Supersymmetric fermions on the complete bipartite graph of 3 + 4 sites

Spinless fermions may not occupy both ends of a bond, and the bonds are 1–4, 1–5, 1–6, 1–7, 2–4, 2–5, 2–6, 2–7, 3–4, 3–5, 3–6, 3–7. Pᵢ projects on the states with all neighbours of i empty, and H = Σᵢ λᵢ²Pᵢ + Σ λᵢλⱼ(Pᵢc†ᵢcⱼPⱼ + h.c.), the second sum over bonds. Find the lowest eigenvalue E₀, and the particle numbers N at which it occurs, for
  (a) λ = (1, 1, 1, 1, 1, 1, 1)
  (b) λ = (3, 3, 1, 2, 2, 2, 2)
  (c) λ = (2, 1, 1, 1, 1, 1, 1)
  (d) λ = (3, 3, 3, 1, 1, 1, 1)

(a) Q = Σ λᵢcᵢPᵢ has Q² = 0 and QQ† + Q†Q = H. So H ≥ 0, and Q pairs every state of positive energy with one of the other parity. Counting configurations by N gives Witten's index 1 − 7 + 9 − 5 + 1 = −1, so E₀ = 0. With kets listing the occupied sites, created in ascending order, Q|i⟩ = λᵢ|∅⟩ and
  Q|12⟩ = −|1⟩ + |2⟩; Q|13⟩ = −|1⟩ + |3⟩; Q|23⟩ = −|2⟩ + |3⟩; Q|45⟩ = −|4⟩ + |5⟩; Q|46⟩ = −|4⟩ + |6⟩; Q|47⟩ = −|4⟩ + |7⟩; Q|56⟩ = −|5⟩ + |6⟩; Q|57⟩ = −|5⟩ + |7⟩; Q|67⟩ = −|6⟩ + |7⟩
  Q|123⟩ = |12⟩ − |13⟩ + |23⟩; Q|456⟩ = |45⟩ − |46⟩ + |56⟩; Q|457⟩ = |45⟩ − |47⟩ + |57⟩; Q|467⟩ = |46⟩ − |47⟩ + |67⟩; Q|567⟩ = |56⟩ − |57⟩ + |67⟩
  Q|4567⟩ = −|456⟩ + |457⟩ − |467⟩ + |567⟩
On N = 1 to 4, Q has the ranks 1, 5, 4, 1, whatever the λ, as rescaling each ket by the product of its λᵢ shows. A sector has as many zero-energy states as configurations, minus the ranks of Q into it and out of it. At N = 1 the number of zero-energy states is 7 − 1 − 5 = 1, namely −4|1⟩ − 4|2⟩ − 4|3⟩ + 3|4⟩ + 3|5⟩ + 3|6⟩ + 3|7⟩. On that state Q gives the coefficients −4 − 4 − 4 + 3 + 3 + 3 + 3 on |∅⟩, and Q† gives 4 − 4 on |12⟩, 4 − 4 on |13⟩, 4 − 4 on |23⟩, −3 + 3 on |45⟩, −3 + 3 on |46⟩, −3 + 3 on |47⟩, −3 + 3 on |56⟩, −3 + 3 on |57⟩, −3 + 3 on |67⟩. All these sums vanish. So E₀ = 0, and it occurs only at N = 1.

(b) Now
  Q|12⟩ = −3|1⟩ + 3|2⟩; Q|13⟩ = −|1⟩ + 3|3⟩; Q|23⟩ = −|2⟩ + 3|3⟩; Q|45⟩ = −2|4⟩ + 2|5⟩; Q|46⟩ = −2|4⟩ + 2|6⟩; Q|47⟩ = −2|4⟩ + 2|7⟩; Q|56⟩ = −2|5⟩ + 2|6⟩; Q|57⟩ = −2|5⟩ + 2|7⟩; Q|67⟩ = −2|6⟩ + 2|7⟩
  Q|123⟩ = |12⟩ − 3|13⟩ + 3|23⟩; Q|456⟩ = 2|45⟩ − 2|46⟩ + 2|56⟩; Q|457⟩ = 2|45⟩ − 2|47⟩ + 2|57⟩; Q|467⟩ = 2|46⟩ − 2|47⟩ + 2|67⟩; Q|567⟩ = 2|56⟩ − 2|57⟩ + 2|67⟩
  Q|4567⟩ = −2|456⟩ + 2|457⟩ − 2|467⟩ + 2|567⟩
On N = 1 to 4, Q has the ranks 1, 5, 4, 1. At N = 1 the number of zero-energy states is 7 − 1 − 5 = 1, namely −24|1⟩ − 24|2⟩ − 8|3⟩ + 19|4⟩ + 19|5⟩ + 19|6⟩ + 19|7⟩. On that state Q gives the coefficients −72 − 72 − 8 + 38 + 38 + 38 + 38 on |∅⟩, and Q† gives 72 − 72 on |12⟩, 24 − 24 on |13⟩, 24 − 24 on |23⟩, −38 + 38 on |45⟩, −38 + 38 on |46⟩, −38 + 38 on |47⟩, −38 + 38 on |56⟩, −38 + 38 on |57⟩, −38 + 38 on |67⟩. All these sums vanish. So E₀ = 0, and it occurs only at N = 1.

(c) Now
  Q|12⟩ = −|1⟩ + 2|2⟩; Q|13⟩ = −|1⟩ + 2|3⟩; Q|23⟩ = −|2⟩ + |3⟩; Q|45⟩ = −|4⟩ + |5⟩; Q|46⟩ = −|4⟩ + |6⟩; Q|47⟩ = −|4⟩ + |7⟩; Q|56⟩ = −|5⟩ + |6⟩; Q|57⟩ = −|5⟩ + |7⟩; Q|67⟩ = −|6⟩ + |7⟩
  Q|123⟩ = |12⟩ − |13⟩ + 2|23⟩; Q|456⟩ = |45⟩ − |46⟩ + |56⟩; Q|457⟩ = |45⟩ − |47⟩ + |57⟩; Q|467⟩ = |46⟩ − |47⟩ + |67⟩; Q|567⟩ = |56⟩ − |57⟩ + |67⟩
  Q|4567⟩ = −|456⟩ + |457⟩ − |467⟩ + |567⟩
On N = 1 to 4, Q has the ranks 1, 5, 4, 1. At N = 1 the number of zero-energy states is 7 − 1 − 5 = 1, namely −4|1⟩ − 2|2⟩ − 2|3⟩ + 3|4⟩ + 3|5⟩ + 3|6⟩ + 3|7⟩. On that state Q gives the coefficients −8 − 2 − 2 + 3 + 3 + 3 + 3 on |∅⟩, and Q† gives 4 − 4 on |12⟩, 4 − 4 on |13⟩, 2 − 2 on |23⟩, −3 + 3 on |45⟩, −3 + 3 on |46⟩, −3 + 3 on |47⟩, −3 + 3 on |56⟩, −3 + 3 on |57⟩, −3 + 3 on |67⟩. All these sums vanish. So E₀ = 0, and it occurs only at N = 1.

(d) Now
  Q|12⟩ = −3|1⟩ + 3|2⟩; Q|13⟩ = −3|1⟩ + 3|3⟩; Q|23⟩ = −3|2⟩ + 3|3⟩; Q|45⟩ = −|4⟩ + |5⟩; Q|46⟩ = −|4⟩ + |6⟩; Q|47⟩ = −|4⟩ + |7⟩; Q|56⟩ = −|5⟩ + |6⟩; Q|57⟩ = −|5⟩ + |7⟩; Q|67⟩ = −|6⟩ + |7⟩
  Q|123⟩ = 3|12⟩ − 3|13⟩ + 3|23⟩; Q|456⟩ = |45⟩ − |46⟩ + |56⟩; Q|457⟩ = |45⟩ − |47⟩ + |57⟩; Q|467⟩ = |46⟩ − |47⟩ + |67⟩; Q|567⟩ = |56⟩ − |57⟩ + |67⟩
  Q|4567⟩ = −|456⟩ + |457⟩ − |467⟩ + |567⟩
On N = 1 to 4, Q has the ranks 1, 5, 4, 1. At N = 1 the number of zero-energy states is 7 − 1 − 5 = 1, namely −4|1⟩ − 4|2⟩ − 4|3⟩ + 9|4⟩ + 9|5⟩ + 9|6⟩ + 9|7⟩. On that state Q gives the coefficients −12 − 12 − 12 + 9 + 9 + 9 + 9 on |∅⟩, and Q† gives 12 − 12 on |12⟩, 12 − 12 on |13⟩, 12 − 12 on |23⟩, −9 + 9 on |45⟩, −9 + 9 on |46⟩, −9 + 9 on |47⟩, −9 + 9 on |56⟩, −9 + 9 on |57⟩, −9 + 9 on |67⟩. All these sums vanish. So E₀ = 0, and it occurs only at N = 1.